CO¹³⁺ at a bond length of 5, lowest δ state: bounding the mean inverse distance from the nucleus of charge 8 from both sides by a moment bootstrap

An electron moves around two fixed nuclei on the z axis: A, of charge 8, at z = −2.5, and B, of charge 6, at z = 2.5. Its distances are a from A and b from B. E is the lowest level with angular momentum 2 about the z axis. In atomic units, without the constant Coulomb energy between A and B,
  H = −∇²/2 + V, with V = −8/a − 6/b.
Take it as known from a trial state that E ≤ −4.73794. The trial state's other means are not bounds, however. The task is to bound the mean inverse distance from the nucleus of charge 8 in the exact state, without a basis set.

The configurations are |a − b| ≤ 5 ≤ a + b. Let c = (a² + b² − 25)/(2ab), the cosine of the angle between the directions to A and B. The lowest state is unique and has no nodes beyond those that its symmetry forces, so it is χ times a function of a and b, where χ = (x + iy)². As ∇²χ = 0, ∇²(χf) = χΔf, where Δf = ∇²f + 2∇χ·∇f/χ. Then
  |∇a|² = 1, |∇b|² = 1, ∇a·∇b = c, Δa = 6/a, Δb = 6/b.
The quantity to bound is the mean of O = 1/a. In the trial state, which comes from a large variational calculation, this mean is about 0.891 (computed).

Let ψ be the lowest state, ⟨X⟩ the mean of X with weight |ψ|², and g = ∇ ln(ψ/χ). For any function f, ⟨f(H − E)⟩ = 0, which after integrating by parts reads
  ⟨f|g|²/2 + f(V − E) − Δf/4⟩ = 0.
For any vector field Y, integrating by parts gives
  ⟨Y·g + div Y/2⟩ = 0,
where div includes the weight |χ|², so that div(h∇v) = ∇h·∇v + hΔv. Here Y and ∇f must stay bounded near the charges, have no jumps, and grow at most like a power, so that no boundary term is left. The bootstrap keeps a few of these identities, forgets that they come from a wave function, and allows any probability distribution of the configuration and of g that satisfies them. The bound is the most extreme mean of any allowed distribution. An identity that this distribution already satisfies can't improve it alone. One that it violates may not either, if other distributions tie with it. To prove a bound, add the identities with multipliers, so that f and Y become sums. Completing the square in g gives
  ⟨f(V − E) − Δf/4 + div Y/2 − |Y|²/(2f)⟩ ≤ 0, provided that f ≥ 0.
As f ≥ 0, this stays true with E raised to −4.73794. Call the function in these brackets U. Then if O + U ≥ C everywhere, ⟨O⟩ ≥ C, and if O − U ≤ C everywhere, ⟨O⟩ ≤ C. “Proved” means that this was verified rigorously for all configurations by Bernstein subdivision. Proved bounds are rounded outwards. Limits are for ε → 0⁺, and a vanishing probability can still add to a mean that is large there. The distributions are rounded, so they meet even the kept identities only to within about 3% of their terms.

Each round scans a list of 26 simple identities (27 for the upper bound) for single additions, taking each f with its matching Y. It also looks for groups, by adding all the identities up to some degree and, if they gain, dropping the least useful in turn. It sets aside additions that gain too little, are numerically doubtful, or would bring more than 6 new identities or 14 in all. Of the rest it keeps the one with the largest estimate of ln(old gap/new gap)/(n + 1), even if another has a better bound. Here n is the number of identities added, and the gap is to the trial state's mean of O. Any other additions shown are picked afterwards, and only if their bounds are worse and don't nearly tie. The tests on the distributions also come afterwards, and play no part in the choice.

First the lower bound. Start with (1), (2) and (3):
  (1) f = 1: ⟨|g|²⟩/2 − 8⟨1/a⟩ − 6⟨1/b⟩ − E = 0.
  (2) Y = ∇a: ⟨∇a·g⟩ + 3⟨1/a⟩ = 0.
  (3) Y = ∇b: ⟨∇b·g⟩ + 3⟨1/b⟩ = 0.
With f = 0.125 and Y = 0.25∇b, ⟨O⟩ ≥ 0.34 is proved.
The allowed distribution with the smallest ⟨O⟩ is about this one (computed), which no wave function has:
  probability 0.973 at a = 3, b = 6 (on the side of A), with g = −2∇b
  probability 0.015 at a = 1, b = 4 (between A and B, on the side of A), with g = −2∇b
  probability 0.012 at a = 4, b = 1 (between A and B, on the side of B), with g = −2∇b
  probability 0.49ε at a = 5 + ε, b = ε (at B), with g = −2∇b

Round 1. Some of the candidate identities, tested on this distribution with E = −4.73794:
  (4) f = b: ⟨b|g|²⟩/2 − 3⟨1/b⟩/2 − 6 − 8⟨b/a⟩ − E⟨b⟩ = 0.
    Here the left side is 11.8 − 1.0 − 6.0 − 16.1 + 28.0 ≈ 16.7.
  (5) Y = b∇a: ⟨b∇a·g⟩ + 3⟨b/a⟩ + ⟨c⟩/2 = 0.
    Here the left side is −6.34 + 6.03 + 0.26 ≈ −0.05.
  (6) Y = b∇b: ⟨b∇b·g⟩ + 7/2 = 0.
    Here the left side is −11.8 + 3.5 ≈ −8.3.
  (7) f = a³: ⟨a³|g|²⟩/2 − 6⟨a⟩ − 6⟨a³/b⟩ − 8⟨a²⟩ − E⟨a³⟩ = 0.
    Here the left side is 54 − 18 − 398 − 72 + 128 ≈ −306.
  (8) Y = a³∇b: ⟨a³∇b·g⟩ + 3⟨a³/b⟩ + 3⟨a²c⟩/2 = 0.
    Here the left side is −54 + 199 + 7 ≈ 152.
  (9) Y = a³∇a: ⟨a³∇a·g⟩ + 9⟨a²⟩/2 = 0.
    Here the left side is −27.6 + 40.3 ≈ 12.7.
  (10) f = a: ⟨a|g|²⟩/2 − 3⟨1/a⟩/2 − 8 − 6⟨a/b⟩ − E⟨a⟩ = 0.
    Here the left side is 6.0 − 0.5 − 8.0 − 17.9 + 14.1 ≈ −6.3.
  (11) Y = a∇a: ⟨a∇a·g⟩ + 7/2 = 0.
    Here the left side is −3.12 + 3.50 ≈ 0.38.
  (12) Y = a∇b: ⟨a∇b·g⟩ + 3⟨a/b⟩ + ⟨c⟩/2 = 0.
    Here the left side is −5.96 + 8.96 + 0.26 ≈ 3.26.
Adding identities to those kept so far would give (computed):
  (4), (5) and (6): ⟨O⟩ ≥ 0.51
  (10), (11) and (12): ⟨O⟩ ≥ 0.55
  (7), (8) and (9): ⟨O⟩ ≥ 0.74
Keep (7), (8) and (9). Leaving one of them out would give, for example (computed):
  (7) and (8) alone: ⟨O⟩ ≥ 0.71
  (7) and (9) alone: no gain (meaning under about 1% of what is left to gain)
With f = 0.797 + 0.0054a³ and Y = (1.8 − 0.01a³)∇a + (0.09 + 0.024a³)∇b, ⟨O⟩ ≥ 0.734 is proved.
The allowed distribution with the smallest ⟨O⟩ is about this one (computed), which no wave function has:
  probability 0.392 at a = 1.53, b = 3.47 (between A and B, on the side of A), with g = −2.16∇a − 0.22∇b
  probability 0.39 at a = 2.29, b = 7.29 (on the axis, on the side of A), with g = −1.95∇a − 0.44∇b
  probability 0.21 at a = 0.67, b = 5.67 (on the axis, on the side of A), with g = −2.25∇a − 0.12∇b
  probability 0.006 at a = 4.7, b = 0.3 (between A and B, on the side of B), with g = −0.56∇a − 1.9∇b
  probability 0.002 at a = 7.4, b = 7 (on the side of B), with g = 0.75∇a − 3.29∇b

Round 2. Some of the candidate identities, tested on this distribution with E = −4.73794:
  (4) as above.
    Here the left side is 14.1 − 0.3 − 6.0 − 31.3 + 25.6 ≈ 2.1.
  (12) as above.
    Here the left side is −1.38 + 1.25 + 0.10 ≈ −0.03.
  (5) as above.
    Here the left side is −12.3 + 11.7 + 0.1 ≈ −0.5.
  (13) f = a²: ⟨a²|g|²⟩/2 − 7/2 − 6⟨a²/b⟩ − 8⟨a⟩ − E⟨a²⟩ = 0.
    Here the left side is 8.4 − 3.5 − 6.1 − 13.4 + 15.6 ≈ 1.0.
  (14) Y = a²∇a: ⟨a²∇a·g⟩ + 4⟨a⟩ = 0.
    Here the left side is −6.91 + 6.71 ≈ −0.20.
  (15) Y = a²∇b: ⟨a²∇b·g⟩ + 3⟨a²/b⟩ + ⟨ac⟩ = 0.
    Here the left side is −3.81 + 3.06 + 0.42 ≈ −0.33.
  (16) Y = ab∇b: ⟨ab∇b·g⟩ + 7⟨a⟩/2 + ⟨bc⟩/2 = 0.
    Here the left side is −13.7 + 5.9 + 1.3 ≈ −6.5.
Adding identities to those kept so far would give (computed):
  (5): ⟨O⟩ ≥ 0.741
  (4), (5) and (12): ⟨O⟩ ≥ 0.848
  (13), (14) and (15): ⟨O⟩ ≥ 0.749
  (16): ⟨O⟩ ≥ 0.752
Keep (4), (5) and (12). Leaving one of them out would give, for example (computed):
  (4) and (12) alone: ⟨O⟩ ≥ 0.820
  (4) and (5) alone: ⟨O⟩ ≥ 0.812
With f = 1.449 + 0.32b + 0.0017a³ and Y = (3.8 + 0.8b − 0.02a³)∇a + (0.17 + 0.3a + 0.017a³)∇b, ⟨O⟩ ≥ 0.846 is proved.
The allowed distribution with the smallest ⟨O⟩ is about this one (computed), which no wave function has:
  probability 0.835 at a = 1.55, b = 4.98 (on the side of A), with g = −2.53∇a − 0.23∇b
  probability 0.06 at a = 1.05, b = 3.95 (between A and B, on the side of A), with g = −2.56∇a − 0.19∇b
  probability 0.056 at a = 2.26, b = 7.26 (on the axis, on the side of A), with g = −2.47∇a − 0.28∇b
  probability 0.038 at a = 0.17, b = 5.17 (on the axis, on the side of A), with g = −2.56∇a − 0.071∇b
  probability 0.011 at a = 5.14, b = 1.21 (on the side of B), with g = −0.993∇a − 1.95∇b

Round 3. Some of the candidate identities, tested on this distribution with E = −4.73794:
  (11) as above.
    Here the left side is −3.91 + 3.50 ≈ −0.41.
  (10) as above.
    Here the left side is 5.12 − 1.27 − 8.00 − 2.05 + 7.33 ≈ 1.13.
  (17) f = b²: ⟨b²|g|²⟩/2 − 7/2 − 8⟨b²/a⟩ − 6⟨b⟩ − E⟨b²⟩ = 0.
    Here the left side is 86 − 4 − 172 − 30 + 121 ≈ 1.
  (18) Y = b²∇a: ⟨b²∇a·g⟩ + 3⟨b²/a⟩ + ⟨bc⟩ = 0.
    Here the left side is −66.1 + 64.6 + 1.0 ≈ −0.5.
  (19) Y = b²∇b: ⟨b²∇b·g⟩ + 4⟨b⟩ = 0.
    Here the left side is −20.8 + 20.0 ≈ −0.8.
  (13) as above.
    Here the left side is 8.7 − 3.5 − 4.2 − 12.4 + 12.6 ≈ 1.2.
  (14) as above.
    Here the left side is −6.51 + 6.19 ≈ −0.32.
Adding identities to those kept so far would give (computed):
  (11): ⟨O⟩ ≥ 0.851
  (10) and (11): ⟨O⟩ ≥ 0.853
  (17), (18) and (19): ⟨O⟩ ≥ 0.852
  (10), (11), (13) and (14): ⟨O⟩ ≥ 0.874
Keep (10), (11), (13) and (14). Leaving one of them out would give, for example (computed):
  (10), (11) and (13) alone: ⟨O⟩ ≥ 0.865
  (10), (11) and (14) alone: ⟨O⟩ ≥ 0.859
With f = −0.38323 + 1.043a + 0.138b − 0.216a² + 0.0154a³ and Y = (−0.464 + 2.5a + 0.3b − 0.5a² + 0.012a³)∇a + (−0.019 + 0.2a + 0.016a³)∇b, ⟨O⟩ ≥ 0.8732 is proved.
The allowed distribution with the smallest ⟨O⟩ is about this one (computed), which no wave function has:
  probability 0.589 at a = 1.59, b = 4.86 (on the side of A), with g = −2.57∇a − 0.25∇b
  probability 0.34 at a = 0.78, b = 5.18 (on the side of A), with g = −2.68∇a − 0.14∇b
  probability 0.034 at a = 2.9, b = 7.9 (on the axis, on the side of A), with g = −2.29∇a − 0.42∇b
  probability 0.026 at a = 0.475, b = 4.525 (between A and B, on the side of A), with g = −2.86∇a − 0.11∇b
  probability 0.009 at a = 5.15, b = 1.48 (on the side of B), with g = −0.787∇a − 2.04∇b
  probability 0.002 at a = 4.6, b = 0.4 (between A and B, on the side of B), with g = −1.25∇a − 1.76∇b

Round 4. Some of the candidate identities, tested on this distribution with E = −4.73794:
  (20) f = ab²: ⟨ab²|g|²⟩/2 − 7⟨a⟩/2 − 3⟨b²/a⟩/2 − 6⟨ab⟩ − 8⟨b²⟩ − ⟨bc⟩ − E⟨ab²⟩ = 0.
    Here the left side is 125 − 5 − 33 − 41 − 206 − 0.9 + 169 ≈ 8.
  (6) as above.
    Here the left side is −3.37 + 3.50 ≈ 0.13.
Adding identities to those kept so far would give (computed):
  (20): ⟨O⟩ ≥ 0.8780
  (6): ⟨O⟩ ≥ 0.8744
Keep (20). With f = −0.47025 + 0.953a + 0.137b − 0.19a² + 0.01572a³ + 0.0008ab² and Y = (−1.23 + 2.3a + 0.4b − 0.4a² + 0.009a³)∇a + (0.07 + 0.1a + 0.021a³)∇b, ⟨O⟩ ≥ 0.8774 is proved.

Now the upper bound. Start with (1), (2) and (3).
With f = 0.1 and Y = 0.6∇a + 0.2∇b, ⟨O⟩ ≤ 2.73 is proved.
The allowed distribution with the largest ⟨O⟩ is about this one (computed), which no wave function has:
  probability 1 at a = 2, b = 7 (on the axis, on the side of A), with g = −6∇a − 2∇b
  probability 2.6ε at a = 5 + ε, b = ε (at B), with g = −6∇a − 2∇b
  probability 2.2ε at a = ε, b = 5 + ε (at A), with g = −6∇a − 2∇b

Round 1. Some of the candidate identities, tested on this distribution with E = −4.73794:
  (4) as above.
    Here the left side is 224 − 4 − 6 − 116 + 33 ≈ 131.
  (5) as above.
    Here the left side is −56.0 + 43.5 + 0.5 ≈ −12.0.
  (10) as above.
    Here the left side is 64.0 − 4.1 − 8.0 − 79.7 + 9.5 ≈ −18.3.
  (11) as above.
    Here the left side is −16.0 + 3.5 ≈ −12.5.
  (12) as above.
    Here the left side is −16.0 + 39.9 + 0.5 ≈ 24.4.
  (6) as above.
    Here the left side is −56.0 + 3.5 ≈ −52.5.
  (21) f = ab: ⟨ab|g|²⟩/2 − 3⟨a/b⟩/2 − 3⟨b/a⟩/2 − 6⟨a⟩ − 8⟨b⟩ − ⟨c⟩/2 − E⟨ab⟩ = 0.
    Here the left side is 448 − 20 − 22 − 12 − 56 − 0.5 + 66 ≈ 404.
  (22) Y = ab∇a: ⟨ab∇a·g⟩ + 7⟨b⟩/2 + ⟨ac⟩/2 = 0.
    Here the left side is −112 + 25 + 1 ≈ −86.
  (16) as above.
    Here the left side is −112 + 7 + 4 ≈ −101.
  (7) as above.
    Here the left side is 260 − 10 − 1960 − 30 + 40 ≈ −1700.
  (9) as above.
    Here the left side is −64.0 + 18.0 ≈ −46.0.
  (8) as above.
    Here the left side is −64 + 978 + 6 ≈ 920.
Adding identities to those kept so far would give (computed):
  (10), (11) and (12): ⟨O⟩ ≤ 1.22
  (4), (5) and (6): ⟨O⟩ ≤ 1.08
  (16), (21) and (22): no gain
  (4), (5) and (11): ⟨O⟩ ≤ 0.96
  (7), (8) and (9): ⟨O⟩ ≤ 1.02
Keep (4), (5) and (11). Leaving one of them out would give, for example (computed):
  (4) and (5) alone: ⟨O⟩ ≤ 1.13
  (4) and (11) alone: ⟨O⟩ ≤ 1.92
With f = 0.009 + 0.195b and Y = (−0.09 − 0.01a + 0.61b)∇a + 0.183∇b, ⟨O⟩ ≤ 0.961 is proved.
The allowed distribution with the largest ⟨O⟩ is about this one (computed), which no wave function has:
  probability 0.48 at a = 0.95, b = 5.05 (on the side of A), with g = −3∇a − 0.18∇b
  probability 0.44 at a = 1.04, b = 5.14 (on the side of A), with g = −3∇a − 0.18∇b
  probability 0.057 at a = 7, b = 2 (on the axis, on the side of B), with g = −2.66∇a − 0.46∇b
  probability 0.018 at a = 4.835, b = 0.165 (between A and B, on the side of B), with g = 0.92∇a − 4.44∇b
  probability 0.005 at a = 0.3, b = 4.7 (between A and B, on the side of A), with g = −3∇a − 0.2∇b

Round 2. Some of the candidate identities, tested on this distribution with E = −4.73794:
  (10) as above.
    Here the left side is 7.42 − 1.44 − 8.00 − 5.44 + 6.64 ≈ −0.82.
  (12) as above.
    Here the left side is −2.39 + 2.72 + 0.10 ≈ 0.43.
  (6) as above.
    Here the left side is −3.80 + 3.50 ≈ −0.30.
Adding identities to those kept so far would give (computed):
  (10) and (12): ⟨O⟩ ≤ 0.935
  (6): ⟨O⟩ ≤ 0.956
Keep (10) and (12). Leaving one of them out would give, for example (computed):
  (12) alone: ⟨O⟩ ≤ 0.955
  (10) alone: ⟨O⟩ ≤ 0.944
With f = 0.503 − 0.1a + 0.301b and Y = (1.17 − 0.312a + 0.9b)∇a + (0.303 + 0.03a)∇b, ⟨O⟩ ≤ 0.937 is proved.
The allowed distribution with the largest ⟨O⟩ is about this one (computed), which no wave function has:
  probability 0.795 at a = 1.2, b = 4.8 (on the side of A), with g = −2.8∇a − 0.19∇b
  probability 0.19 at a = 0.7, b = 5.7 (on the axis, on the side of A), with g = −2.83∇a − 0.15∇b
  probability 0.009 at a = 11, b = 6 (on the axis, on the side of B), with g = −2.6∇a − 0.52∇b
  probability 0.006 at a = 4.65, b = 0.35 (between A and B, on the side of B), with g = −0.24∇a − 3.09∇b
  probability 0.061ε at a = 1/ε + 5, b = 1/ε (far away, on the axis, on the side of B), with g = −2.93∇a − 0.15∇b

Round 3. Some of the candidate identities, tested on this distribution with E = −4.73794:
  (21) as above.
    Here the left side tends to +∞.
  (22) as above.
    Here the left side tends to −∞.
  (16) as above.
    Here the left side tends to −∞.
  (13) as above.
    Here the left side tends to +∞.
  (14) as above.
    Here the left side tends to −∞.
  (15) as above.
    Here the left side tends to −∞.
  (17) as above.
    Here the left side tends to +∞.
  (18) as above.
    Here the left side tends to −∞.
  (19) as above.
    Here the left side tends to −∞.
  (6) as above.
    Here the left side is −3.83 + 3.50 ≈ −0.33.
  (7) as above.
    Here the left side tends to +∞.
  (9) as above.
    Here the left side tends to −∞.
  (8) as above.
    Here the left side tends to −∞.
Adding identities to those kept so far would give (computed):
  (16), (21) and (22): ⟨O⟩ ≤ 0.909
  (13), (14) and (15): ⟨O⟩ ≤ 0.898
  (17), (18) and (19): ⟨O⟩ ≤ 0.931
  (6): ⟨O⟩ ≤ 0.934
  (7), (8) and (9): ⟨O⟩ ≤ 0.901
Keep (13), (14) and (15). Leaving one of them out would give, for example (computed):
  (13) and (14) alone: ⟨O⟩ ≤ 0.906
  (13) and (15) alone: ⟨O⟩ ≤ 0.900
With f = 1.9751 − 0.68a + 0.3152b + 0.057a² and Y = (4.97 − 1.776a + 0.9b + 0.14a²)∇a + (0.287 + 0.2a − 0.033a²)∇b, ⟨O⟩ ≤ 0.8985 is proved.
The allowed distribution with the largest ⟨O⟩ is about this one (computed), which no wave function has:
  probability 0.569 at a = 1.59, b = 5.38 (on the side of A), with g = −2.69∇a − 0.19∇b
  probability 0.24 at a = 0.95, b = 4.05 (between A and B, on the side of A), with g = −2.65∇a − 0.17∇b
  probability 0.18 at a = 0.62, b = 5.62 (on the axis, on the side of A), with g = −2.68∇a − 0.12∇b
  probability 0.011 at a = 4.2, b = 2.2 (on the side of B), with g = −2.4∇a − 0.67∇b

Round 4. Some of the candidate identities, tested on this distribution with E = −4.73794:
  (16) as above.
    Here the left side is −5.38 + 4.52 + 0.60 ≈ −0.26.
  (22) as above.
    Here the left side is −17.7 + 17.7 + 0.1 ≈ 0.1.
  (6) as above.
    Here the left side is −4.13 + 3.50 ≈ −0.63.
Adding identities to those kept so far would give (computed):
  (16): ⟨O⟩ ≤ 0.8953
  (22): no gain
  (6): ⟨O⟩ ≤ 0.8948
Keep (6). With f = 2.4076 − 0.83a + 0.11b + 0.07a² and Y = (6.317 − 2.164a + 0.3b + 0.18a²)∇a + (0.1744 + 0.19a − 0.011b − 0.04a²)∇b, ⟨O⟩ ≤ 0.8949 is proved.

Together, 0.8774 ≤ ⟨O⟩ ≤ 0.8949.